Cluster expansion of a lattice gas on the square-octagon lattice: how to share the energy among clusters

The infinite square-octagon lattice consists of the integer points (x, y) with exactly one coordinate divisible by 3, with metric R² = x² + y². Each site has an occupation n = 0 or 1, and H = Σ V nᵢnⱼ + Σ W nᵢnⱼnₖ − Σ μ nᵢ, counting each pair once, with couplings labelled by symmetry class. W₁ acts on every image of the triangle (1,0), (2,0), (0,1) (2 per site). W₂ acts on every image of the right triangle (−1,0), (1,0), (0,1) (1 per site).

class | R² | example | pairs per site
1 | 1 | (1,0) to (2,0) | 1/2
2 | 2 | (1,0) to (0,1) | 1
3 | 4 | (−1,0) to (1,0) | 1/2

Bound the ground-state energy per site, E₀, for (V₁, V₂, V₃, W₁, W₂, μ) = (3, 1, 1, 1, 1, 7), (5, 3, 1, 1, 1, 16) and (−4, 1, 3, 1, −1, 3).

With spatial averages θ = ⟨n⟩, P = ⟨nᵢnⱼ⟩ and T = ⟨nᵢnⱼnₖ⟩, the energy per site is E = (1/2)V₁P₁ + V₂P₂ + (1/2)V₃P₃ + 2W₁T₁ + W₂T₂ − μθ. If a cluster's energy ε averages to E over its symmetry images, then E₀ ≥ min ε. Equal shares divide each coefficient by the number of such terms in the cluster. Optimized shares, from a linear program, move weight between terms that are congruent under the lattice's symmetries. Consistent marginals also allow differences of congruent products that are not in H, which average to zero too. Every bound is checked exactly on all states. The clusters need not be nested, and a site's letter also stands for its value.

sites | cluster | terms in θ, P₁, P₂, P₃, T₁, T₂ | states up to symmetry
4 | a (0,−1), b (1,0), c (2,0), d (0,1) | 4, 1, 2, 1, 2, 1 | 12
6 | a (0,−1), b (−2,0), c (−1,0), d (1,0), e (2,0), f (0,1) | 6, 2, 4, 2, 4, 4 | 30
8 | a (0,−1), b (3,−1), c (−1,0), d (1,0), e (2,0), f (4,0), g (0,1), k (3,1) | 8, 1, 8, 4, 4, 8 | 88
10 | a (0,−1), b (3,−1), c (−2,0), d (−1,0), e (1,0), f (2,0), g (4,0), k (5,0), l (0,1), m (3,1) | 10, 3, 8, 4, 8, 8 | 336
12 | a (0,−2), b (3,−2), c (0,−1), d (3,−1), e (−1,0), f (1,0), g (2,0), k (4,0), l (0,1), m (3,1), o (0,2), p (3,2) | 12, 5, 8, 4, 12, 8 | 1120

The 6-site cluster can be checked by hand. The table below lists its states up to symmetry, with their sums of the terms in θ, P₁, P₂, P₃, T₁, T₂, and their energies.
For (3, 1, 1, 1, 1, 7), equal shares for (θ, P₁, P₂, P₃, T₁, T₂) are (−7/6, 3/4, 1/4, 1/4, 1/2, 1/4), which gives ε₁ ≥ −53/12. Adding (1/6)(a + f) + (7/24)(b + e) − (11/24)(c + d) − (1/8)cd + (1/8)af, which averages to 0, gives ε₁′ ≥ −27/8.
For (5, 3, 1, 1, 1, 16), equal shares are (−8/3, 5/4, 3/4, 1/4, 1/2, 1/4), which gives ε₂ ≥ −125/12. Adding −(1/12)(a + f) + (11/12)(b + e) − (5/6)(c + d) − (1/2)cd + (1/2)af, which averages to 0, gives ε₂′ ≥ −33/4.
For (−4, 1, 3, 1, −1, 3), equal shares are (−1/2, −1, 1/4, 3/4, 1/2, −1/4), which gives ε₃ ≥ −13/4. Adding −(3/4)(a + f) + (1/2)(b + e) + (1/4)(c + d), which averages to 0, gives ε₃′ ≥ −7/4.

abcdef | sums of its terms | 12ε₁ | 8ε₁′ | 12ε₂ | 4ε₂′ | 4ε₃ | 4ε₃′
000000 | 0, 0, 0, 0, 0, 0 | 0 | 0 | 0 | 0 | 0 | 0
000001 | 1, 0, 0, 0, 0, 0 | −14 | −8 | −32 | −11 | −2 | −5
000010 | 1, 0, 0, 0, 0, 0 | −14 | −7 | −32 | −7 | −2 | 0
000011 | 2, 0, 0, 0, 0, 0 | −28 | −15 | −64 | −18 | −4 | −5
000100 | 1, 0, 0, 0, 0, 0 | −14 | −13 | −32 | −14 | −2 | −1
000101 | 2, 0, 1, 0, 0, 0 | −25 | −19 | −55 | −22 | −3 | −5
000110 | 2, 1, 0, 0, 0, 0 | −19 | −14 | −49 | −16 | −8 | −5
000111 | 3, 1, 1, 0, 1, 0 | −24 | −16 | −66 | −22 | −7 | −7
001010 | 2, 0, 0, 0, 0, 0 | −28 | −20 | −64 | −21 | −4 | −1
001011 | 3, 0, 1, 0, 0, 0 | −39 | −26 | −87 | −29 | −5 | −5
001100 | 2, 0, 0, 1, 0, 0 | −25 | −25 | −61 | −29 | −1 | 1
001101 | 3, 0, 2, 1, 0, 1 | −30 | −27 | −72 | −33 | −2 | −3
001110 | 3, 1, 0, 1, 0, 0 | −30 | −26 | −78 | −31 | −7 | −3
001111 | 4, 1, 2, 1, 1, 1 | −29 | −24 | −83 | −33 | −6 | −5
010010 | 2, 0, 0, 0, 0, 0 | −28 | −14 | −64 | −14 | −4 | 0
010011 | 3, 0, 0, 0, 0, 0 | −42 | −22 | −96 | −25 | −6 | −5
010110 | 3, 1, 0, 0, 0, 0 | −33 | −21 | −81 | −23 | −10 | −5
010111 | 4, 1, 1, 0, 1, 0 | −38 | −23 | −98 | −29 | −9 | −7
011110 | 4, 2, 0, 1, 0, 0 | −35 | −27 | −95 | −33 | −13 | −7
011111 | 5, 2, 2, 1, 2, 1 | −28 | −21 | −94 | −33 | −10 | −7
100001 | 2, 0, 0, 1, 0, 0 | −25 | −13 | −61 | −19 | −1 | −7
100011 | 3, 0, 0, 1, 0, 0 | −39 | −20 | −93 | −26 | −3 | −7
100101 | 3, 0, 2, 1, 0, 1 | −30 | −20 | −72 | −26 | −2 | −7
100111 | 4, 1, 2, 1, 2, 1 | −23 | −13 | −77 | −24 | −4 | −7
101011 | 4, 0, 2, 1, 0, 1 | −44 | −27 | −104 | −33 | −4 | −7
101101 | 4, 0, 4, 2, 0, 4 | −26 | −22 | −74 | −32 | −2 | −6
101111 | 5, 1, 4, 2, 2, 4 | −19 | −15 | −79 | −30 | −4 | −6
110011 | 4, 0, 0, 1, 0, 0 | −53 | −27 | −125 | −33 | −5 | −7
110111 | 5, 1, 2, 1, 2, 1 | −37 | −20 | −109 | −31 | −6 | −7
111111 | 6, 2, 4, 2, 4, 4 | −12 | −8 | −84 | −28 | −6 | −6

For (3, 1, 1, 1, 1, 7), take vacancies only where 2x + 3y ≡ 0, 2 mod 6 (8-site cell). Its moments (θ, P₁, P₂, P₃, T₁, T₂) are (5/8, 1/4, 1/4, 1/2, 0, 1/8), so E₀ ≤ −27/8. The table gives a lowest state of each cluster under equal shares, and its lower bounds. Gaps, in brackets, are relative to the ordering energy (a uniformly random configuration’s energy minus this one’s), −19/8 + 27/8 = 1. Consistent marginals gain nothing over optimized shares on these clusters.

sites | lowest state | equal | optimized
4 | 1011 | −19/4 (138%) | −7/2 (13%)
6 | 110011 | −53/12 (104%) | −27/8
8 | 11101111 | −35/8 (100%) | −27/8
10 | 1110010111 | −171/40 (90%) | −27/8
12 | 110011110011 | −247/60 (74%) | −27/8

So E₀ = −27/8. On 4 sites equal shares pick 1011, which, averaged over the cluster's symmetries, gives ⟨b⟩ = 0 but ⟨a⟩ = 1, although these are congruent.

For (5, 3, 1, 1, 1, 16), take vacancies only where x ≡ 1 mod 3 (4-site cell). Its moments are (3/4, 1/2, 1/2, 1/2, 1/4, 1/4), so E₀ ≤ −33/4. Gaps, in brackets, are relative to the ordering energy, −49/8 + 33/4 = 17/8. Consistent marginals gain nothing over optimized shares on these clusters.

sites | lowest state | equal | optimized
4 | 1011 | −23/2 (153%) | −25/3 (3.9%)
6 | 110011 | −125/12 (102%) | −33/4
8 | 11101111 | −43/4 (118%) | −33/4
10 | 1110010111 | −403/40 (86%) | −33/4
12 | 110011110011 | −119/12 (78%) | −33/4

So E₀ = −33/4.

For (−4, 1, 3, 1, −1, 3), take the structure found for (5, 3, 1, 1, 1, 16). Its moments are (3/4, 1/2, 1/2, 1/2, 1/4, 1/4), so E₀ ≤ −7/4. Gaps, in brackets, are relative to the ordering energy, −5/4 + 7/4 = 1/2. Consistent marginals gain nothing over optimized shares on these clusters.

sites | lowest state | equal | optimized
4 | 0110 | −7/2 (350%) | −11/6 (17%)
6 | 011110 | −13/4 (300%) | −7/4
8 | 00011000 | −11/4 (200%) | −7/4
10 | 0011111100 | −61/20 (260%) | −7/4
12 | 111100001111 | −57/20 (220%) | −7/4

So E₀ = −7/4.

The linear programs for the two largest clusters took 0.1 s on 10 sites and 0.4 s on 12 sites.